Magnetization steps of spins 1 on a polyhedron of 9 triangles and 3 pentagons

All 11 sites have spin s = 1. H = Σ J Sᵢ·Sⱼ over 21 bonds:
J = 1 on the path 1–2–…–11, 1–7, 1–9, 2–4, 2–5, 3–5, 4–11, 6–10, 7–9, 7–10, 8–10, 9–11
Bound the lowest energy E(S) of each total spin. With M the total Sᶻ, which M are provably the ground state's in H − hM?

Bounds on E(S) are rounded outwards (lower ones down, upper ones up), and the largest ε is rounded up. Gaps, steps and percentages come from the printed numbers.

The polarized state has E(11) = 21×1 = 21. A magnon Σ uᵢS⁻ᵢ lowers this by ε if εuᵢ = Σⱼ J sⱼ(uᵢ − uⱼ). Here Σⱼ J sⱼ is 3 on {1,3,6,8,11}, 4 on {2,4,5} and 5 on {7,9,10}, which leads to ε(ε − 3)(ε³ − 11ε² + 34ε − 22)(ε³ − 14ε² + 61ε − 79)² = 0. The largest ε is the top root of ε³ − 14ε² + 61ε − 79, just under 6.3773 (2-fold). With each spin split into 2s spins 1/2, magnons are bosons whose hard cores and SᶻSᶻ repulsion (J > 0) only raise the energy, so E(11 − k) ≥ 21 − 6.3773k, and ε is the saturation field.

For S = 8, split H − 6M into solvable pieces, whose minima add up to a lower bound. S(A) sums the spins on the sites A, and a ⊗ b → c gives the sizes of two spins and of their sum. M′ is a piece's own M:
  S₁·S₂ − 2M′ is least at 1 ⊗ 1 → 1: −1 − 2×1 = −3; likewise S₄·S₁₁ and S₅·S₆
  0.05 S₁·S₇ − 0.1M′ is least at 1 ⊗ 1 → 1: 0.05×(−1) − 0.1×1 = −0.15; likewise S₁·S₉, S₆·S₇, S₆·S₁₀, S₉·S₁₁ and S₁₀·S₁₁
  0.2 S₇·S(1,6) − 0.6M′ is least at 1 ⊗ 2 → 2: 0.2×(−1) − 0.6×2 = −1.4; likewise S₉·S(1,11) and S₁₀·S(6,11)
  0.25 S₇·S(1,8) − 0.75M′ is least at 1 ⊗ 2 → 2: 0.25×(−1) − 0.75×2 = −1.75; likewise S₇·S(6,8), S₉·S(1,8), S₉·S(8,11), S₁₀·S(6,8) and S₁₀·S(8,11)
  0.25 S(1,7,9)² − 1.1M′ is least at spin 2: 0.25×6 − 1.1×2 = −0.7; likewise S(6,7,10)² and S(9,10,11)²
  0.5 S(2,3,4,5)² − 4M′ is least at spin 3: 0.5×12 − 4×3 = −6
  0.25 S(7,8,9,10)² − 1.5M′ is least at spin 2: 0.25×6 − 1.5×2 = −1.5
Bonds in several pieces get their full J: 0.5 + 0.25 + 0.2 + 0.05 = 1 on 1–7; 0.5 + 2×0.25 = 1 on 7–8; 2×0.5 = 1 on 7–9 (and bonds equivalent by symmetry). The pieces' fields total 2 + 1.1 + 2×0.75 + 2×0.6 + 2×0.1 = 6 on 1, 6, 11; 4 + 2 = 6 on 2, 4, 5; 4 on 3; 1.5 + 2×1.1 + 2×0.75 + 0.6 + 2×0.1 = 6 on 7, 9, 10; 1.5 + 6×0.75 = 6 on 8. The field missing on single spins costs at most 2×1 = 2. Subtract the squares' s(s+1) terms, 10.5. The sum is −3×3 − 6×0.15 − 3×1.4 − 6×1.75 − 3×0.7 − 6 − 1.5 − 2 − 10.5 = −46.7, so at M = S, E(S) ≥ −46.7 + 6S.

A moment bound minimizes ⟨H⟩ requiring only ⟨O†O⟩ ≥ 0 for spin polynomials O of a given degree (at degree 3, scalars and vectors on connected sites), and that S² acts as S(S+1) in the moments used. From degree 2 it also uses two facts about a sector's lowest state: ⟨[H, Sᵢ·Sⱼ×Sₖ]⟩ = 0, and ⟨[O, [H, O]]⟩ ≥ 0 for O = Σ c Sᵢ·Sⱼ. At S = 8 the sizes are 16 (<0.1 s), 329 (0.2 s) and 1917 (4 s) moments. Certified bounds on E(S), with the pieces retuned for each S:
S | multiplets | magnons ≥ | pieces ≥ | degree 1 ≥ | degree 2 ≥ | degree 3 ≥ | trial ≤
10 | 10 | 14.622 | 13.893 | 5.305 | 14.455 | 14.622 | 14.623
9 | 55 | 8.245 | 7.304 | −0.086 | 8.606 | 8.907 | 9.000
8 | 209 | 1.868 | 1.323 | −4.883 | 3.379 | 3.679 | 3.805
7 | 605 | −4.510 | −4.100 | −9.084 | −1.240 | −0.955 | −0.696
6 | 1397 | −10.887 | −9.000 | −12.687 | −5.251 | −4.982 | −4.664
5 | 2640 | −17.264 | −13.286 | −15.686 | −8.650 | −8.385 | −8.037
4 | 4125 | −23.642 | −16.286 | −18.074 | −11.425 | −11.149 | −10.747
3 | 5313 | −30.019 | −19.134 | −19.841 | −13.557 | −13.263 | −12.845
2 | 5500 | −36.396 | −20.000 | −20.968 | −15.028 | −14.722 | −14.340
1 | 4213 | −42.773 | −20.000 | −21.421 | −15.798 | −15.504 | −15.158
0 | 1585 | −49.151 | −20.000 | −20.814 | −15.868 | −15.586 | −15.330

Relative to the spectrum's width, about 21 + 15.33 = 36.33, the worst gaps to the trial energies are 93% for magnons (at S = 0), 17% for pieces (at S = 3), 26% for degree 1 (at S = 10), 2.0% for degree 2 (at S = 3) and 1.2% for degree 3 (at S = 3).

M = S is lowest wherever its trial energy − hS is below the lower bound − hS′ of every other spin S′. That proves these steps below saturation:
  M = 1 between h = −15.158 + 15.586 = 0.428 and −14.722 + 15.158 = 0.436
  M = 7 between h = −0.696 + 4.982 = 4.286 and 3.679 + 0.696 = 4.375
  M = 8 between h = 3.805 + 0.955 = 4.76 and 8.907 − 3.805 = 5.102
  M = 9 between h = 9 − 3.679 = 5.321 and 14.622 − 9 = 5.622
  M = 10 between h = 14.623 − 8.907 = 5.716 and 21 − 14.623 = 6.377
The widest of these, at 10/11 of the full M, spans 10% of the saturation field. The table leaves M = 0, 2, 3, 4, 5 and 6 undecided.